Extinction rate of a population with dormancy

Each site of an infinite chain is empty (0) or holds a particle (active, A, or dormant, D). Strings of adjacent sites change as follows:
A → 0 at rate 1
A → D at rate 0.5
D → A at rate 0.25
A0 → AA and 0A → AA at rate 0.25 each
A0 → 0A and 0A → A0 at rate 1 each
Bound the gap α above the empty state: the supremum of the rates at which the mean particle number decays exponentially from every finite start.

Bounds are rounded outwards (lower ones down, upper ones up). Percentages come from the printed bounds.

Let [w] count the occurrences of a pattern w, with * for any site, and let a prime denote the expected rate of change. Empty sites can be eliminated, as in [A0] = [A] − [AA] − [AD]. Then
[A]′ = −[A] + 0.25[D] − 0.5[AA] − 0.25[AD] − 0.25[DA]
[D]′ = 0.5[A] − 0.25[D]
[AA]′ = 0.5[A] − 5.5[AA] + 2.5[A*A] − 0.5[AAA] + [AAD] − 2.5[ADA] + [DAA]
[AD]′ = 0.5[AA] − 2.75[AD] + 0.25[DD] + 1.25[A*D] − 0.25[AAD] − 1.25[ADD] + [DAD]
[DA]′ = 0.5[AA] − 2.75[DA] + 0.25[DD] + 1.25[D*A] − 0.25[DAA] + [DAD] − 1.25[DDA]
[DD]′ = 0.5[AD] + 0.5[DA] − 0.5[DD]

Lower bounds. These equations need not close. It is enough to find a combination F, at least a multiple of the particle number, with F′ ≤ −γF in every finite configuration; then α ≥ γ.
- F = 3[A] + 5[D] has F′ = −0.5[A] − 0.5[D] − 1.5[AA] − 0.75[AD] − 0.75[DA]. On the configurations A, D, AA, AD, DA, DD, −F′/F is 0.17, 0.10, 0.42, 0.22, 0.22, 0.10. In general −F′ − 0.1F = 0.2[A] + 1.5[AA] + 0.75[AD] + 0.75[DA] ≥ 0, so α ≥ 0.1.
- F = 27[A] + 50[D] − 3[AA] − 3[AD] − 3[DA] − 4[DD] = 24[A] + 46[D] + 3[0A] + 4[0D] + [AD] has F′ = −3.5[A] − 5.75[D] − 0.5[AD] − 0.5[DA] + 0.5[DD] − 7.5[A*A] − 3.75[A*D] + 1.5[AAA] − 2.25[AAD] + 7.5[ADA] + 3.75[ADD] − 3.75[D*A] − 2.25[DAA] − 6[DAD] + 3.75[DDA]. On the configurations A, D, AA, AD, DA, DD, −F′/F is 0.13, 0.12, 0.14, 0.13, 0.13, 0.11. In general −F′ − 0.11F = 0.19[D] + 0.06[0D] + 1.39[AA] + 1.42[AD] + 1.36[DA] + 0.53[0A0] + 7.5[A0A] + 3.75[A0D] + 5.47[AAA] + 5.47[AAD] + 3.75[D0A] + 5.47[DAA] + 5.47[DAD] ≥ 0, so α ≥ 0.11.

Upper bounds. Ending the process once its particles span more than 2 sites only speeds the decay. The shapes A, D, AA, AD, DA, DD then have the generator G = [[−2,0.5,0.5,0,0,0], [0.25,−0.25,0,0,0,0], [2,0,−5.5,0.5,0.5,0], [0,1,0.25,−3,0,0.5], [0,1,0.25,0,−3,0.5], [0,0,0,0.25,0.25,−0.5]]. The vector f = (9, 28, 6, 14, 14, 21) has −Gf = (1, 4.75, 1, 2, 2, 3.5) ≤ 0.170f, so α ≤ 0.170. Widths 1, 2, 3, 5, 7 with f optimized give 0.182, 0.167, 0.152, 0.134, 0.1254 (the last in 2 s).

An F with F′ ≥ −γF likewise gives α ≤ γ. Linear programs over the patterns up to each length, verified in integers, give:
length | α ≥ | α ≤ | seconds
1 | 0.109 | 0.157 | 0.2
2 | 0.1171 | 0.146 | 0.2
3 | 0.1195 | 0.135 | 0.2
4 | 0.1202 | 0.1282 | 0.7
5 | 0.1204 | 0.1249 | 8

So 0.1204 ≤ α ≤ 0.1249, a width of 3.6% of the upper bound. Counts of single sites reach 87% of the upper bound.